Two coupled potential curves

(a) A particle on the line with two internal states has H = −d²/dx² + [[V₁, C], [C, V₂]] (ħ²/2m = 1), with V₁ = 4x², V₂ = 4x² + 2 and C = x/2. Enclose its lowest energy E₀.
(b) As in (a), with C = x.
(c) As in (a), with C = 2x.

Bounds are rounded outwards (lower ones down, upper ones up). Gaps and percentages come from the rounded numbers as printed.

(a) Each channel obeys −d²/dx² ≥ W′ − W² with a W of its own. So with Uᵢ = Vᵢ + Wᵢ′ − Wᵢ², H ≥ E if U₁ > E and (U₁ − E)(U₂ − E) ≥ C² everywhere.

Take W₁ = W₂ = 31x/16, and E = 19/10. Then
  U₁ − E = 63x²/256 + 3/80
  U₂ − E = 63x²/256 + 163/80
  (U₁ − E)(U₂ − E) − C² = 3969x⁴/65536 + 2669x²/10240 + 489/6400
so E₀ ≥ 19/10 = 1.9.

Upper bound. Put exp(−a(x − bᵢ)²/2) in channel i, with overlap exp(−a(b₁ − b₂)²/4). For a = 2, b₁ = 0 and b₂ = 1, the channels' energies are 1 + 1 = 2 and 1 + 1 + 6 = 8, and their coupling is e^(−1/2)/4. So E₀ ≤ 5 − √(3² + 1/(16e)) < 1.9962.

So 1.9000 ≤ E₀ ≤ 1.9962, a gap of 4.8% of the height above the lower adiabatic curve's minimum (1.99). Numerically (uncertified) E₀ ≈ 1.98957. On the same scale the lower bound misses it by 4.5%, and the upper by 0.33%.

(b) Take W₁ = W₂ = 15x/8, and E = 37/20. Then
  U₁ − E = 31x²/64 + 1/40
  U₂ − E = 31x²/64 + 81/40
  (U₁ − E)(U₂ − E) − C² = 961x⁴/4096 − 9x²/1280 + 81/1600 = (1/4096)(x² − 72/5)² + 15x⁴/64
so E₀ ≥ 37/20 = 1.85.

For a = 2, b₁ = 0 and b₂ = 1, the channels' energies are 1 + 1 = 2 and 1 + 1 + 6 = 8, and their coupling is e^(−1/2)/2. So E₀ ≤ 5 − √(3² + 1/(4e)) < 1.985.

So 1.850 ≤ E₀ ≤ 1.985, a gap of 6.9% of the height above the lower adiabatic curve's minimum (1.96). Numerically (uncertified) E₀ ≈ 1.9582. On the same scale the lower bound misses it by 5.5%, and the upper by 1.4%.

(c) Take W₁ = W₂ = 3x/2, and E = 7/5. Then
  U₁ − E = 7x²/4 + 1/10
  U₂ − E = 7x²/4 + 21/10
  (U₁ − E)(U₂ − E) − C² = 49x⁴/16 − 3x²/20 + 21/100 = (49/16)(x² − 6/245)² + 51/245
so E₀ ≥ 7/5 = 1.4.

For a = 2, b₁ = 0 and b₂ = 1, the channels' energies are 1 + 1 = 2 and 1 + 1 + 6 = 8, and their coupling is e^(−1/2). So E₀ ≤ 5 − √(3² + 1/e) = 5 − √(9 + 1/e) < 1.94.

So 1.40 ≤ E₀ ≤ 1.94, a gap of 30% of the height above the lower adiabatic curve's minimum (1.83). Numerically (uncertified) E₀ ≈ 1.831. On the same scale the lower bound misses it by 24%, and the upper by 6.0%.